How much charge puts BeLi⁶⁺'s 1sσ level at −18?

An electron in ℝ³ has H = −½Δ − λ(4/r_A + 3/r_B) in atomic units, with A and B fixed 0.25 apart. 1sσ is the lowest level with axial angular momentum 0. We enclose the coupling λ at which its energy is −18.

Bounds are rounded outwards (lower ones down, upper ones up), and the denominator ⟨P·WP⟩ is rounded down. Gaps come from the printed bounds.

Put ξ = (r_A+r_B)/0.25, η = (r_B−r_A)/0.25 and ψ = e^(−0.75ξ)P(ξ,η). Times 2r_Ar_B, the equation becomes LP = λWP, with W = 1.75ξ + 0.25η ≥ 1.5 and
LP = −(ξ²−1)(P_ξξ − 1.5P_ξ) − 2ξ(P_ξ − 0.75P) − (1−η²)(P_ηη − 0.5625P) + 2ηP_η.
L is symmetric for the weight e^(−1.5ξ), under which ξ and η are independent, with ⟨ξ⟩ = 5/3, ⟨ξ²⟩ = 29/9, ⟨ξ³⟩ = 67/9, ⟨ξ⁴⟩ = 563/27, ⟨η²⟩ = 1/3, ⟨η⁴⟩ = 1/5, ⟨η⁶⟩ = 1/7 and ⟨η⁸⟩ = 1/9.

λ is the lowest eigenvalue of this problem, and Temple's bound needs a floor ρ under the second. The values of 1/λ are the eigenvalues of the attraction relative to −½Δ + 18. For one charge Z they are (1/6)Z times 1 (once), 1/2, 1/3, …, from hydrogen's levels at m = 0. By Weyl's inequality, the sum's second is at most A's second plus B's first. So 1/λ₂ ≤ (2/3)(1/2) + (1/2)(1), and ρ = 6/5 will do. Adding the two top ones already gives λ ≥ 6/7.

L acts as
L(1) = 0.5625 + 1.5ξ − 0.5625η²,
L(η²) = −2 + 6.5625η² + 1.5ξη² − 0.5625η⁴,
L(η) = 2.5625η + 1.5ξη − 0.5625η³,
L(ξ) = −1.5 − 1.4375ξ + 3ξ² − 0.5625ξη²,
so P = 19 + ξ + 3η + 2η² has LP = 5.1875 + 27.0625ξ + 7.6875η + 3ξ² + 4.5ξη + 2.4375η² + 2.4375ξη² − 1.6875η³ − 1.125η⁴ and WP = 33.25ξ + 4.75η + 1.75ξ² + 5.5ξη + 0.75η² + 3.5ξη² + 0.5η³.
Then ⟨P·LP⟩/⟨P·WP⟩ ≈ 1354.304/1383.646, the mean, is between 0.97879 and 0.9788, so λ ≤ 0.9788. The residual f = LP − 0.98WP is
5.1875 − 5.5225ξ + 3.0325η + 1.285ξ² − 0.89ξη + 1.7025η² − 0.9925ξη² − 2.1775η³ − 1.125η⁴.
Averaged over η, f² is about 31.738 − 65.892ξ + 48.825ξ² − 15.043ξ³ + 1.6512ξ⁴, and its exact coefficients give ⟨f²⟩ ≤ 1.69. The variance is at most ⟨f²/W⟩/⟨P·WP⟩, and W ≥ 1.5 puts that under 1.69/(1.5×1383.646) ≤ 0.000815. Temple's bound, mean − variance/(ρ − mean), is λ ≥ 0.97879 − 0.000815/(6/5 − 0.9788) ≥ 0.9751.

Goerisch's device recovers what W ≥ 1.5 wastes: for any polynomial w, ⟨f²/W⟩ ≤ 2⟨fw⟩ − ⟨Ww²⟩ + ⟨(f−Ww)²⟩/1.5. From 1.13 at w = 0, the best w of degrees (0,1) in ξ and η gives 1.12 (λ ≥ 0.97513), (1,2) gives 0.669 (λ ≥ 0.97660), (1,4) gives 0.639 (λ ≥ 0.97670), (2,6) gives 0.436 (λ ≥ 0.97736) and (4,8) gives 0.369 (λ ≥ 0.97758).

At w = 0, dropping any term but the 19 from 19 + ξ + 3η + 2η² leaves [0.945, 0.981] without 2η², [0.957, 0.983] without 3η and [0.958, 0.981] without ξ.

Lehmann's method maximizes Temple's bound over all P of given degrees in ξ and η, still with ρ = 6/5. The small w has the same degrees as P, and the large w, which the gap refers to, one more in ξ and two more in η. Each row raises whichever degree turns out to help more.
degrees | λ ≥ (small w) | λ ≥ (large w) | λ ≤ | gap/λ | time
(0,0) | 0.917 | 0.944 | 0.986 | 4.3% | 1 ms
(1,0) | 0.933 | 0.956 | 0.985 | 3.0% | 2 ms
(1,1) | 0.948 | 0.961 | 0.981 | 2.0% | 4 ms
(1,2) | 0.9768 | 0.9775 | 0.9788 | 0.13% | 7 ms
(2,2) | 0.97816 | 0.97837 | 0.97870 | 0.034% | 10 ms
(3,2) | 0.97838 | 0.97850 | 0.97869 | 0.019% | 20 ms
(3,3) | 0.978596 | 0.978626 | 0.978677 | 0.0052% | 40 ms
(4,3) | 0.978641 | 0.978654 | 0.978676 | 0.0022% | 70 ms
(4,4) | 0.9786603 | 0.9786655 | 0.9786755 | 0.0010% | 0.1 s

By scaling, charges 4 and 3 at the distance 0.25λ have the energy (−18)/λ². By the virial theorem, distance times energy falls as they part, so BeLi⁶⁺ at 0.25 has 1sσ below (−18)/0.978676 ≤ −18.39.